Density-matrix bounds for disulfane (HSSH) as the S1–S2 bond stretches, (10e, 8o)

The model geometry is C2, with these bond lengths in Å: S1–S2 2.07; S1–H1, S2–H2 1.36. Angle: H1–S1–S2 98°. Dihedral: H1–S1–S2–H2 −91°. From there S1–S2 is set to r = 1.8, 2.07, 2.5, 3, 3.5, 4.1 and 5.2 Å, the pieces moving rigidly. At each point H is the Coulomb Hamiltonian of 10 electrons in the 8 natural orbitals of a ¹A CASSCF/def2-SVP solution, with 12 inner orbitals (6 a, 6 b) kept full. This finite model is defined by its integrals in double precision, and its lower bounds say nothing about the continuum.

Orbitals at 2.07 Å (C2 labels; main atomic weights):
1 (a): mainly s; S 3s 89%
2 (b): mainly s; S 3s 82%, S 3p 13%
3 (b): σ(S–H); S 3p 58%, H 1s 40%
4 (a): σ(S–H); S 3p 61%, H 1s 37%
5 (a): σ(S1–S2); S 3p 94%
6 (b): σ*(S1–S2); S 3p 88%
7 (a): σ*(S–H); H 1s 50%, S 3p 39%
8 (b): σ*(S–H); H 1s 48%, S 3p 37%

E(r) is H's lowest singlet eigenvalue, in millihartree (mEh) from −795.964 hartree. The correlation energy will mean its depth below the restricted Hartree–Fock solution of H that is reached from Φ, the closed-shell determinant of these orbitals with most weight in that state. How do the lower bounds hold up along this path, and do MP2 or coupled cluster fall below them?

Energy bounds are rounded outwards (lower ones down, upper ones up), and MP2, CCSD and CCSD(T) energies towards E. The bounds' gaps, and the percentages that follow, come from the printed numbers, and are rounded up where marked ≤.

⟨H⟩ is linear in the one- and two-electron density matrices (the moments), so its minimum under conditions that every state obeys is a lower bound, here certified in interval arithmetic. The minimizing moments are called the optimum. With annihilators a, occupations n = a†a and their total N, ⟨B†B⟩ ≥ 0 for any linear combination B of monomials aa (D), a†a† (Q) or a†a (G). For aaa (T1) or a†aa (T2), the three-electron terms cancel in ⟨B†B + BB†⟩ ≥ 0. The moments are spin-invariant, and obey the sum rules ⟨X(N − 10)⟩ = ⟨XS_z⟩ = 0 for X = 1 or a†a.

Full CI gives the trial state Ψ (¹A), which is numerically exact, so the gaps below are the lower bounds' own slack.
r | natural occupations | weight of Φ | correlation energy | E ≤
1.8 Å | 2.00 2.00 1.99 1.98 1.97 0.03 0.03 0.02 | 0.97 | 47.4 | −7.173
2.07 Å | 2.00 2.00 1.98 1.97 1.97 0.04 0.03 0.03 | 0.96 | 54.5 | −55.139
2.5 Å | 2.00 2.00 1.97 1.97 1.88 0.12 0.03 0.03 | 0.91 | 72.1 | −38.924
3 Å | 2.00 2.00 1.97 1.97 1.65 0.35 0.03 0.03 | 0.80 | 105 | −7.114
3.5 Å | 2.00 2.00 1.97 1.97 1.36 0.64 0.03 0.03 | 0.66 | 146 | 8.317
4.1 Å | 2.00 2.00 1.98 1.98 1.14 0.86 0.03 0.03 | 0.55 | 187 | 13.321
5.2 Å | 2.00 2.00 1.98 1.98 1.01 0.99 0.03 0.03 | 0.49 | 224 | 14.605

Lower bounds, with each gap as a share of the correlation energy:
r | DQ | DQG | DQG+T1 | DQG+T1+T2
1.8 Å | −65.8 (124%) | −10.47 (7.0%) | −9.029 (3.9%) | −7.205 (0.068%)
2.07 Å | −128.6 (135%) | −58.92 (6.9%) | −57.18 (3.7%) | −55.181 (0.077%)
2.5 Å | −257 (302%) | −43.77 (6.7%) | −41.48 (3.5%) | −38.983 (0.082%)
3 Å | −418 (391%) | −12.24 (4.9%) | −9.78 (2.5%) | −7.163 (0.047%)
3.5 Å | −532 (370%) | 3.52 (3.3%) | 6.07 (1.5%) | 8.289 (0.019%)
4.1 Å | −641 (350%) | 9.03 (2.3%) | 11.666 (0.89%) | 13.312 (0.0048%)
5.2 Å | −783 (356%) | 10.65 (1.8%) | 13.291 (0.59%) | 14.603 (≤ 0.00090%)
mean seconds | 0.4 | 0.7 | 1.5 | 11

Next is the DQG optimum, uncertified. An eigenvalue is the least value of a condition's mean square over B with coefficients of norm 1 (– if above −10⁻⁵).
r | DQG gap | largest difference from Ψ's occupations | T1 eigenvalue | T2 eigenvalue | gap closed by T1
1.8 Å | 3.297 | 0.0027 | −0.0019 | −0.0060 | 44%
2.07 Å | 3.781 | 0.0056 | −0.0025 | −0.0079 | 46%
2.5 Å | 4.846 | 0.0069 | −0.0034 | −0.0064 | 47%
3 Å | 5.126 | 0.0060 | −0.0050 | −0.0089 | 48%
3.5 Å | 4.797 | 0.013 | −0.0071 | −0.011 | 53%
4.1 Å | 4.291 | 0.014 | −0.0079 | −0.011 | 61%
5.2 Å | 3.955 | 0.0078 | −0.0079 | −0.011 | 67%

At 2.07 Å, Ψ has the leading weights |22222000⟩ 0.956, |22220200⟩ 0.012, |22112011⟩ 0.010 (digits are occupations of that point's natural orbitals, in order). The DQG optimum violates T2, for example on orbitals 6 [σ*(S1–S2)] and 7, 8 [σ*(S–H)]. Take B₁ = a†₈↓a₇↑a₆↑ and B₂ = a†₇↓a₈↑a₆↑ (braces are anticommutators).
rounded mean of | Ψ | DQG
{B₁†, B₁} = n₆↑n₇↑(1−n₈↓) + (1−n₆↑)(1−n₇↑)n₈↓ = n₈↓ + n₆↑n₇↑ − n₆↑n₈↓ − n₇↑n₈↓ | 0.0055 | 0.0042
{B₂†, B₂} = n₆↑(1−n₇↓)n₈↑ + (1−n₆↑)n₇↓(1−n₈↑) | 0.0064 | 0.0025
{B₁†, B₂} = −[n₆↑ + (1−n₆↑)]a†₇↑a†₇↓a₈↓a₈↑ = −a†₇↑a†₇↓a₈↓a₈↑ | −0.0056 | −0.0040
In the last column the cross term's size exceeds the Cauchy–Schwarz limit √(0.0042×0.0025) = 0.0032. For B = B₁ + B₂, ⟨B†B + BB†⟩ = 0.0042 + 0.0025 − 2×0.0040 = −0.0013, against 0.0007 in Ψ. Alone, this 2×2 block gives E ≥ −58.90, closing 0.5% of the gap.

That optimum also violates T1, for example on orbitals 3, 4 [σ(S–H)], 5 [σ(S1–S2)] and 7, 8 [σ*(S–H)]. Take B₁ = a₈↑a₅↓a₄↑, B₂ = a₇↑a₅↓a₃↑ and B₃ = a₇↓a₄↑a₃↑.
rounded mean of | Ψ | DQG
{B₁†, B₁} = n₄↑n₅↓n₈↑ + (1−n₄↑)(1−n₅↓)(1−n₈↑) = 1 − n₄↑ − n₅↓ − n₈↑ + n₄↑n₅↓ + n₄↑n₈↑ + n₅↓n₈↑ | 0.00657 | 0.00509
{B₂†, B₂} = n₃↑n₅↓n₇↑ + (1−n₃↑)(1−n₅↓)(1−n₇↑) | 0.00727 | 0.00444
{B₃†, B₃} = n₃↑n₄↑n₇↓ + (1−n₃↑)(1−n₄↑)(1−n₇↓) | 0.00156 | 0.00054
{B₁†, B₂} = [n₅↓ + (1−n₅↓)]a†₄↑a†₈↑a₇↑a₃↑ = a†₄↑a†₈↑a₇↑a₃↑ | −0.00583 | −0.00400
{B₁†, B₃} = −[n₄↑ + (1−n₄↑)]a†₅↓a†₈↑a₇↓a₃↑ = −a†₅↓a†₈↑a₇↓a₃↑ | 0.00002 | −0.00056
{B₂†, B₃} = [n₃↑ + (1−n₃↑)]a†₅↓a†₇↑a₇↓a₄↑ = a†₅↓a†₇↑a₇↓a₄↑ | −0.00004 | −0.00108
For B = B₁ + B₂ + B₃, the last column gives ⟨B†B + BB†⟩ = 0.00509 + 0.00444 + 0.00054 − 2×0.00400 − 2×0.00056 − 2×0.00108 = −0.00121, against 0.00370 in Ψ. Alone, this 3×3 block gains next to nothing.

At 3 Å, where the DQG gap is largest in mEh, Ψ has the leading weights |22222000⟩ 0.800, |22220200⟩ 0.169, |22112011⟩ 0.0099. The DQG optimum violates T2, for example on orbitals 1, 2 [mainly s] and 5 [σ(S1–S2)]. Take B₁ = a†₂↓a₅↑a₁↑ and B₂ = a†₁↓a₅↑a₂↑.
rounded mean of | Ψ | DQG
{B₁†, B₁} = n₁↑(1−n₂↓)n₅↑ + (1−n₁↑)n₂↓(1−n₅↑) = n₂↓ − n₁↑n₂↓ + n₁↑n₅↑ − n₂↓n₅↑ | 0.0012 | 0.0012
{B₂†, B₂} = (1−n₁↓)n₂↑n₅↑ + n₁↓(1−n₂↑)(1−n₅↑) | 0.0006 | 0.0004
{B₁†, B₂} = −[n₅↑ + (1−n₅↑)]a†₁↑a†₁↓a₂↓a₂↑ = −a†₁↑a†₁↓a₂↓a₂↑ | −0.0006 | −0.0017
In the last column the cross term's size exceeds the Cauchy–Schwarz limit √(0.0012×0.0004) = 0.0007. For B = B₁ + B₂, ⟨B†B + BB†⟩ = 0.0012 + 0.0004 − 2×0.0017 = −0.0018, against 0.0006 in Ψ. Alone, this 2×2 block gives E ≥ −12.11, closing 2.5% of the gap.

That optimum also violates T1, for example on orbitals 2 [mainly s], 3, 4 [σ(S–H)] and 7, 8 [σ*(S–H)]. Take B₁ = a₈↑a₃↑a₂↓ and B₂ = a₇↑a₄↑a₂↓.
rounded mean of | Ψ | DQG
{B₁†, B₁} = n₂↓n₃↑n₈↑ + (1−n₂↓)(1−n₃↑)(1−n₈↑) = 1 − n₂↓ − n₃↑ − n₈↑ + n₂↓n₃↑ + n₂↓n₈↑ + n₃↑n₈↑ | 0.00735 | 0.00489
{B₂†, B₂} = n₂↓n₄↑n₇↑ + (1−n₂↓)(1−n₄↑)(1−n₇↑) | 0.00693 | 0.00447
{B₁†, B₂} = [n₂↓ + (1−n₂↓)]a†₃↑a†₈↑a₇↑a₄↑ = a†₃↑a†₈↑a₇↑a₄↑ | −0.00616 | −0.00507
In the last column the cross term's size exceeds the Cauchy–Schwarz limit √(0.00489×0.00447) = 0.00468. For B = B₁ + B₂, ⟨B†B + BB†⟩ = 0.00489 + 0.00447 − 2×0.00507 = −0.00078, against 0.00196 in Ψ. Alone, this 2×2 block gains next to nothing.

At 5.2 Å, Ψ has the leading weights |22222000⟩ 0.491, |22220200⟩ 0.478, |22112011⟩ 0.0061. The DQG optimum violates T2, for example on orbitals 3, 4 [σ(S–H)], 5 [σ(S1–S2)] and 6 [σ*(S1–S2)]. Take B₁ = a†₄↓a₆↑a₃↑, B₂ = a†₆↓a₆↑a₅↑ and B₃ = a†₃↓a₆↑a₄↑.
rounded mean of | Ψ | DQG
{B₁†, B₁} = n₃↑(1−n₄↓)n₆↑ + (1−n₃↑)n₄↓(1−n₆↑) = n₄↓ − n₃↑n₄↓ + n₃↑n₆↑ − n₄↓n₆↑ | 0.0061 | 0.0066
{B₂†, B₂} = n₅↑n₆↑(1−n₆↓) + (1−n₅↑)(1−n₆↑)n₆↓ | 0.0037 | 0.0051
{B₃†, B₃} = (1−n₃↓)n₄↑n₆↑ + n₃↓(1−n₄↑)(1−n₆↑) | 0.0061 | 0.0024
{B₁†, B₂} = [n₆↑ + (1−n₆↑)]a†₃↑a†₆↓a₅↑a₄↓ = a†₃↑a†₆↓a₅↑a₄↓ | 0.0000 | −0.0052
{B₁†, B₃} = −[n₆↑ + (1−n₆↑)]a†₃↑a†₃↓a₄↓a₄↑ = −a†₃↑a†₃↓a₄↓a₄↑ | −0.0060 | −0.0053
{B₂†, B₃} = [n₆↑ + (1−n₆↑)]a†₃↓a†₅↑a₆↓a₄↑ = a†₃↓a†₅↑a₆↓a₄↑ | 0.0000 | −0.0032
For B = B₁ + B₂ + B₃, the last column gives ⟨B†B + BB†⟩ = 0.0066 + 0.0051 + 0.0024 − 2×0.0052 − 2×0.0053 − 2×0.0032 = −0.0133, against 0.0039 in Ψ. Alone, this 3×3 block, the better of two tried, gives E ≥ 10.87, closing 5.6% of the gap.

MP2, CCSD (iterated from the CISD amplitudes) and CCSD(T) are floating-point values for the same H, on the restricted Hartree–Fock solution that Φ relaxes to. A value below a lower bound is marked with the first rung that shows it. A ? means that the printed bounds do not decide. Unmarked values lie above E.
r | HOMO–LUMO gap (hartree) | MP2 | CCSD | CCSD(T)
1.8 Å | 0.76 | 8.1 | −7.077 | −7.148
2.07 Å | 0.66 | −37.3 | −55.009 | −55.103
2.5 Å | 0.46 | −12.5 | −38.72 | −38.871
3 Å | 0.32 | 37.0 | −6.932 | −7.121 ?
3.5 Å | 0.23 | 70.3 | 8.353 | 8.185 < DQG+T1+T2
4.1 Å | 0.16 | 79.1 | 13.192 < DQG+T1+T2 | 13.09 < DQG+T1+T2
5.2 Å | 0.11 | 40.6 | 14.37 < DQG+T1+T2 | 14.32 < DQG+T1+T2
CCSD(T) is below this H's exact energy at 3.5 Å, 4.1 Å and 5.2 Å, at 5.2 Å by at least 14.603 − 14.32 = 0.283 mEh (0.13% of the correlation energy). CCSD is below this H's exact energy at 4.1 Å and 5.2 Å, at 5.2 Å by at least 14.603 − 14.37 = 0.233 mEh (0.10% of the correlation energy).

One point's lower bound and another's upper bound enclose E(5.2 Å) − E(2.07 Å), which the trial energies put at 69.744.
conditions | at least | at most | width over that
DQG | 10.65 − (−55.139) = 65.789 | 14.605 − (−58.92) = 73.525 | 11%
DQG+T1 | 13.291 − (−55.139) = 68.43 | 14.605 − (−57.18) = 71.785 | 4.8%
DQG+T1+T2 | 14.603 − (−55.139) = 69.742 | 14.605 − (−55.181) = 69.786 | 0.063%
DQG proves that 2.07 Å is the lowest of these points in this orbital space, whereas DQ cannot rule out 1.8 Å, 2.5 Å, 3 Å, 3.5 Å, 4.1 Å or 5.2 Å.